Lower bounds from smaller clusters, for a biexciton with hole masses 3 and 1 and electron mass 5 in a plane

Four point charges move in a continuous plane, with H = Σ pᵢ²/2mᵢ + Σᵢ<ⱼ qᵢqⱼ/rᵢⱼ and ħ = 1. Particles 1 to 4 have charges −1, −1, +1, +1 and masses 5, 5, 3, 1. E is the bottom of the spectrum, at zero total momentum, with identical particles symmetric in space. Labels such as 13 name groups of particles. Bound E by splitting H.

Bounds are rounded outwards (lower ones down, upper ones up). Gaps, and percentages of them, come from the printed numbers.

If H is split into pieces, E is at least the sum of their ground energies. An attraction −g/r with kinetic energy νk²/2, where the momentum k is conjugate to the separation, has the ground energy −2g²/ν. An isolated pair has ν = 1/mᵢ + 1/mⱼ:
attracting pairs | g | ν | energy alone
13, 23 | 1 | 8/15 | −3.75
14, 24 | 1 | 1.2 | −5/3

Drop the repulsions (12, 34) and divide each particle's kinetic energy equally among its attractions. Rounded down, the pairs get ν₁₃ = ν₂₃ = 4/15; ν₁₄ = ν₂₄ = 0.6, so E ≥ −2[2 × 1/(4/15) + 2 × 1/0.6] ≥ −21.667. Better, particle 1 gives all to 13; 2 gives all to 23; 3 gives 0.5 to 13 and 0.5 to 23; 4 gives 0.5 to 14 and 0.5 to 24. Then ν₁₃ = ν₂₃ = 11/30; ν₁₄ = ν₂₄ = 0.5, and E ≥ −2[2 × 1/(11/30) + 2 × 1/0.5] ≥ −18.910.

At zero total momentum p₁ can be eliminated, and any combination Σcₙpₙ with cⱼ − cᵢ = 1 (and c₁ = 0) is conjugate to the separation of i and j. A semidefinite program picks
k₁₃ = 0.6p₂ + p₃ + 0.39p₄, ν₁₃ = 0.439
k₁₄ = 0.24p₂ + 0.15p₃ + p₄, ν₁₄ = 0.699
k₂₃ = −0.6p₂ + 0.4p₃ − 0.21p₄, ν₂₃ = 0.439
k₂₄ = −0.24p₂ − 0.08p₃ + 0.76p₄, ν₂₄ = 0.699
To three decimals, Σνk² is 0.397p₂² + 0.529p₃² + 1.189p₄² + 0.393p₂·p₃ + 0.397p₂·p₄ + 0.393p₃·p₄, and twice the kinetic energy is 0.4p₂² + 0.533p₃² + 1.2p₄² + 0.4p₂·p₃ + 0.4p₂·p₄ + 0.4p₃·p₄. Unrounded, the latter minus the former is positive semidefinite. So E ≥ −2[2 × 1/0.439 + 2 × 1/0.699] ≥ −14.835.

A triple can also keep part of a repulsion. Each takes a positive part of the kinetic form, which fixes its three ν (rounded here, with their shares of the isolated values; the rest of each is spent in triples that lack that pair). Its energy is at least inf (hφ)/φ for its Hamiltonian h and any φ > 0 (Barta). Here log φ is a polynomial of 255 terms in compactified distances, and Bernstein expansions verify the infimum. With optimized shares:
134 (and likewise 234): potential −0.32/r₁₃ − 0.61/r₁₄ + 0.5/r₃₄, with ν₁₃ = 0.1680 (32%), ν₁₄ = 0.5008 (42%), ν₃₄ = 0.1948 (15%). Its pair 14 alone would have −1.486, and the triple is above −1.5136.
123: potential −0.68/r₁₃ − 0.68/r₂₃ + 0.81/r₁₂, with ν₁₃ = 0.3537 (66%), ν₂₃ = 0.3537 (66%), ν₁₂ = 0.0861 (22%). Its pair 13 alone would have −2.615, and the triple is above −2.8379.
124: potential −0.39/r₁₄ − 0.39/r₂₄ + 0.19/r₁₂, with ν₁₄ = 0.5230 (44%), ν₂₄ = 0.5230 (44%), ν₁₂ = 0.0187 (4.7%). Its pair 14 alone would have −0.5816, and the triple is above −1.0947.
So E ≥ −2 × 1.5136 − 2.8379 − 1.0947 ≥ −6.960.

From above, 200 correlated Gaussians give E ≤ −6.011, in ball arithmetic. Relative to that energy:
pieces | E ≥ | gap | seconds
pairs, equal shares | −21.667 | 260% | –
pairs, tuned shares | −18.910 | 215% | –
pairs, mixed momenta | −14.835 | 147% | 0.03
triples | −6.960 | 16% | 200
Thus −6.960 ≤ E ≤ −6.011, from the row for triples. Triples close 89% of the gap that pairs leave.

The rest is uncertified. The triples' own trial energies add up to −6.871, so up to about 9.4% of their gap comes from bounding them, and the rest from the splitting. With the repulsions dropped, the best triples would give about −14.1. In the Gaussian state the repulsion is 2.54 (12) and 2.12 (34), or 53% of the pairs' gap of 8.824. Each triple's mean in that state exceeds its bound. The last column is the loss, relative to |E|, of the best splitting without that triple and its copies.
triple | mean | excess, over all copies | loss without it
134 (×2) | −1.2114 | 0.6044 | 37%
123 | −2.6704 | 0.1675 | 38%
124 | −0.9182 | 0.1765 | 3.8%

The relaxations' optimal ⟨1/r⟩, beside the Gaussian state's:
pairs | coupling | pairs' optimum | triples' optimum | Gaussians
12 | +1 | dropped | 2.1 | 2.54
13, 23 | −1 | 9.11 | 5.4 | 5.49
14, 24 | −1 | 5.72 | 3.3 | 2.86
34 | +1 | dropped | 1.6 | 2.12